Contact forces on a line: energy bounds for ABCD with masses 3 : 2 : 6 : 2

Particles on a continuous line, at zero total momentum, have H = Σpᵢ²/2mᵢ − Σgᵢⱼ δ(xᵢ − xⱼ), with ħ = 1, masses m_A = 3, m_B = 2, m_C = 6 and m_D = 2, and couplings g_AB = 1, g_AC = 2, g_AD = 0, g_BC = 1, g_BD = 1 and g_CD = 4. Bound the bottom E of the spectrum of ABCD, and test its stability.

Bounds given as decimals are rounded outwards (lower ones down, upper ones up), and decimal values of ε down. Percentages come from the printed numbers.

Pairs. If the kinetic energy is shared out as Σaᵢⱼpᵢⱼ², with pᵢⱼ conjugate to xᵢ − xⱼ, each attractive pair contributes at least −g²/4a. With μ the reduced mass, the naive a = 1/(6μ) drops the pairs' overall motion, and Hall and Post's a = (mᵢ + mⱼ)/(2μΣm) does not. Their optimized version also mixes spectators' momenta into each pᵢⱼ (particles are numbered alphabetically). Percentages are gaps to the best upper bound, relative to its size.
The attractive pairs AB, AC, BC, BD and CD get a = (5/36, 1/12, 1/9, 1/6, 1/9) and E ≥ −9/5 − 12 − 9/4 − 3/2 − 36 = −1071/20 (156%), or a = (25/156, 9/52, 8/39, 2/13, 8/39) and E ≥ −39/25 − 52/9 − 39/32 − 13/8 − 39/2 ≥ −29.69 (42%). With p₁₂ = (p₁ − p₂)/2 + (29/185)p₃ + (5/37)p₄, p₁₃ = (p₁ − p₃)/2 − (18/91)p₂ − (71/182)p₄, p₂₃ = (p₂ − p₃)/2 − (47/149)p₁ − (121/298)p₄, p₂₄ = (p₂ − p₄)/2 − (31/173)p₁ − (97/346)p₃ and p₃₄ = (p₃ − p₄)/2 + (4/13)p₁ + (3/13)p₂, the shares can be a = (0.1529, 0.2138, 0.1344, 0.1478, 0.3223), rounded down, and E ≥ −22.28 (6.7%).

Orderings. Cut space into the orderings of the particles, and split each contact's g into shares y and y′ for the two orderings that meet there. In one ordering, give the particles numbers u that step up by y from left to right. Completing the squares |∂ᵢΨ + 2mᵢuᵢΨ|², with Σmu shifted to 0, absorbs those shares and leaves the energy ε = −2[Σmu² − (Σmu)²/Σm], so E ≥ min ε. One choice is y = g/2. Another is Barta's, 2mᵢuᵢ = −∂ᵢ ln ψ for ψ = exp(−Σκᵢⱼ|xᵢ − xⱼ|) with κ = μg, and then ε is ψ's local energy. Mirror images are counted together.
Here κ = 6/5 (AB), 4 (AC), 0 (AD), 3/2 (BC), 1 (BD) and 6 (CD).
ordering | ε for y = g/2 | 2mu from ψ | its ε
ABCD | −23 | −26/5, −13/10, −1/2, 7 | −86/5
ABDC | −587/13 | −26/5, −13/10, −5, 23/2 | −111/5
ACBD | −11 | −26/5, −7/2, 17/10, 7 | −37/2
ACDB | −539/13 | −26/5, −7/2, 5, 37/10 | −76/5
ADBC | −71/13 | −26/5, −7, 7/10, 23/2 | −279/10
ADCB | −371/13 | −26/5, −7, 17/2, 37/10 | −131/5
BACD | −395/13 | −37/10, −14/5, −1/2, 7 | −17
BADC | −395/13 | −37/10, −14/5, −5, 23/2 | −22
BCAD | −111/13 | −37/10, −17/2, 26/5, 7 | −131/5
BDAC | −119/13 | −37/10, −5, −14/5, 23/2 | −22
CABD | −203/13 | −23/2, 14/5, 17/10, 7 | −253/10
CBAD | −71/13 | −23/2, −7/10, 26/5, 7 | −279/10
Halving is limited by ABDC, where u = (0, 1/2, 1, 3) and E ≥ −2[113/2 − 21²/13] = −587/13 (116%). Barta's choice is limited by ADBC, and gives E ≥ −279/10 (34%).

Best shares. Maximizing min ε, with y + y′ ≥ g at each contact, is a convex problem, whose solution is rounded here. The last column compares its multipliers with the orderings' probabilities in the best one-term trial state, each rounded so that they add up to 1.
ordering | y | ε | probability
ABCD | 0.571, 0.326, 1.986 | −20.97 | 0.096 / 0.102
ABDC | 0.466, −0.63, 2.014 | −20.98 | 0.066 / 0.067
ACBD | 0.753, 0.674, 1.411 | −20.98 | 0.077 / 0.077
ACDB | 0.633, 1.849, −0.411 | −20.99 | 0.130 / 0.143
ADBC | −0.724, 1.63, 0.702 | −20.99 | 0.044 / 0.039
ADCB | −0.755, 2.151, 0.298 | −20.97 | 0.123 / 0.110
BACD | 0.429, 0.606, 1.903 | −20.98 | 0.133 / 0.144
BADC | 0.534, −0.712, 2.097 | −20.98 | 0.090 / 0.094
BCAD | 0.305, 1.394, 0.755 | −20.98 | 0.094 / 0.084
BDAC | −0.13, 0.712, 1.367 | −20.96 | 0.069 / 0.071
CABD | 1.247, 0.088, 1.13 | −20.98 | 0.044 / 0.039
CBAD | 0.695, 0.912, 0.724 | −20.98 | 0.034 / 0.030
So E ≥ −20.99, and with six decimals in y, E ≥ −20.975 (0.46%, 0.1 s).

Upper bounds. The state exp(−Σ c × gap between neighbours) is continuous if each rate c depends only on the two groups that the gap separates, and an ordering then has weight Π1/c, as does its mirror image.
Barta's ψ has c = 26/5 (A|BCD), 37/10 (B|ACD), 23/2 (C|ABD), 7 (D|ABC), 13/2 (AB|CD), 87/10 (AC|BD) and 61/5 (AD|BC), and the weighted mean of its ε gives E ≤ −20.70. Rates (5.5, 3.9, 11, 7.2, 7, 9.2, 12) give −20.789, and a sum of six such terms gives −20.878 (4.4 s).

Result. The same method bounds the fragments, whose energies are the break-up thresholds. For the whole cluster, −20.975 ≤ E ≤ −20.878. The thresholds obey E(ACD) ≥ −16.264, E(BCD) ≥ −14.566, E(CD) + E(AB) ≥ −12.600 and E(ABC) ≥ −6.443, and the rest are no lower than the last, so ABCD is stable by at least 4.6.